A spin-7 Bose gas with collision energies 4, 6, 7, 6, 2, 5, 0, 6: bounds for all particle numbers

N bosons of spin f = 7 share one spatial mode, so each has 15 states. With n_F the number of pairs of total spin F = 0, 2, 4, 6, 8, 10, 12, 14,
H = 4 n₀ + 6 n₂ + 7 n₄ + 6 n₆ + 2 n₈ + 5 n₁₀ + 6 n₁₄.
Bound the ground-state energy E_N for every N, and the energy per pair e = lim 2E_N/N².

Bounds are rounded outwards (lower ones down, upper ones up), and the certificate's constant and x_F terms down. Gaps and percentages come from the printed numbers, and pair fractions are rounded to sum to 1.

The energy per pair is linear in the fractions x_F of pairs with each F, and any condensate bounds it from above. In one Zeeman state the x_F are squared Clebsch–Gordan coefficients, and the energies are about 6 for |7⟩, 3.111 for |6⟩, 4.148 for |5⟩, 3.556 for |4⟩, 4.242 for |3⟩, 4.617 for |2⟩, 4.631 for |1⟩ and 4.514 for |0⟩. The lowest has x = (0, 0, 0, 0, 0, 0, 13/27, 14/27). Among all superpositions of two Zeeman states, the following have the two lowest interior minima. The state √p |6⟩ + √(1 − p) |1⟩ has at most (28/9) p² + 4.6313 (1 − p)² + 2.5819 p(1 − p), which is at most 2.470 at p = 0.647. The state √p |6⟩ + √(1 − p) |0⟩ has at most (28/9) p² + 4.5139 (1 − p)² + 4.0104 p(1 − p), which is at most 2.773 at p = 0.694. Varying all 15 amplitudes gives e ≤ 2.404, with x ≈ (0, 0.026, 0.003, 0.015, 0.230, 0.006, 0.446, 0.274).

For k = 1, …, 14, the rank-k multipole's square, N + 2 Σ R_k(F) n_F with the 6j symbol R_k(F) = 15{7 7 F; 7 7 k}, isn't negative. So G_k = Σ R_k(F) x_F ≥ −1/(N − 1), which tends to 0. Minimizing over the x_F under such conditions bounds e from below. Start from e ≥ 0 at x₁₂ = 1, and each time impose the violated one that gains most. Only the closest runners-up are named, and bounds come from the unrounded minima.
1. G₃ = (−18564 x₀ − 12867 x₂ − 2549 x₄ + 6405 x₆ + 7890 x₈ + 81 x₁₀ − 8567 x₁₂ + 8281 x₁₄)/18564 is −0.461 there. Imposing G₃ ≥ 0 gives e ≥ 1.041, at x₈ ≈ 0.521 and x₁₂ ≈ 0.479. In its place, G₂ (which was −0.27) would give 0.842 and G₄ (which was −0.18) would give 0.609.
2. G₂ = (12376 x₀ + 10423 x₂ + 6286 x₄ + 973 x₆ − 3932 x₈ − 6269 x₁₀ − 3302 x₁₂ + 8281 x₁₄)/12376 is −0.293 there. Imposing G₂ ≥ 0 gives e ≥ 2.214, at x₈ ≈ 0.2167, x₁₂ ≈ 0.4865 and x₁₄ ≈ 0.2968. In its place, G₉ (which was −0.078) would give 1.731, G₅ (which was −0.085) would give 1.711 and G₄ (which was −0.084) would give 1.379.
3. G₉ ≈ −x₀ + 0.4508 x₂ − 0.2781 x₄ + 0.2069 x₆ − 0.2348 x₈ + 0.3669 x₁₀ + 0.0921 x₁₂ + 0.0015 x₁₄ is −0.00563 there. Imposing G₉ ≥ 0 gives e ≥ 2.261, at x₆ ≈ 0.018, x₈ ≈ 0.207, x₁₂ ≈ 0.485 and x₁₄ ≈ 0.290. In its place, G₄ (which was −0.0098) would give 2.217.
4. G₄ ≈ x₀ + 0.5079 x₂ − 0.1959 x₄ − 0.4307 x₆ + 0.0043 x₈ + 0.3929 x₁₀ − 0.1796 x₁₂ + 0.2583 x₁₄ is −0.019 there. Imposing G₄ ≥ 0 gives e ≥ 2.286, at x₂ ≈ 0.008, x₈ ≈ 0.220, x₁₀ ≈ 0.011, x₁₂ ≈ 0.471 and x₁₄ ≈ 0.290.
All 14 now hold. As Σ x_F = 1,
4 x₀ + 6 x₂ + 7 x₄ + 6 x₆ + 2 x₈ + 5 x₁₀ + 6 x₁₄ ≥ 2.286 + 3.122 G₃ + 1.668 G₂ + 4.696 G₉ + 4.637 G₄ + 3.227 x₀ + 6.51 x₄ + 3.5315 x₆,
so for every N, 2.286 N(N − 1) − 14.123 N ≤ 2E_N ≤ 2.404 N(N − 1). This certificate is rounded.

Unrounded, the best condensate has, for k ≤ 8, G₁ ≈ 0.30, G₂ ≈ 0.013, G₃ ≈ 0.0012, G₄ ≈ 0.00030, G₅ ≈ 0.044, G₆ ≈ 0.23, G₇ ≈ 0.22, G₈ ≈ 0.038. With its energy rounded up to 2.404, the excess of 0.118 over 2.286 comes from the certificate's terms (multiplier times value in the unrounded state), led by 3.5315·0.0153 for x₆ (46%), 1.668·0.0127 for G₂ (18%), 4.696·0.00397 for G₉ (16%), 6.51·0.00280 for x₄ (15%) and 3.122·0.00117 for G₃ (3%).

Any q of the bosons have at least the q-particle ground energy, so that energy per pair also bounds e. It can be taken for the plain H, or after subtracting the best multiples of the G_k.
q | levels | e ≥, plain | e ≥, with G_k | gap | time
2 | 8 | 0.000 | 2.286 | 7.1% | 1 ms
3 | 32 | 0.980 | 2.286 | 7.1% | 0.1 s
4 | 126 | 1.413 | 2.286 | 7.1% | 0.6 s
Gaps are shares of 61/15 − 2.404, the gain over the mean pair energy. So 2.286 ≤ e ≤ 2.404. With the energy capped at that upper bound, the linear program proves that the optimal condensate has x₀ ≤ 0.010 and a spin per boson, √(56 G₁), of 3.18 to 4.93.

At finite N, the bounds on E_N are:
N | ≥ (same certificate) | ≥ (linear program at this N) | ≤ (diagonalization) | ≤ (condensate)
4 | −14.6 | 1.7 | 8.5 | 14.5
5 | −12.5 | 5.9 | 16.9 | 24.1
6 | −8.1 | 13.7 | 27.8 | 36.1
8 | 7.5 | 36.0 | 56.6 | 67.4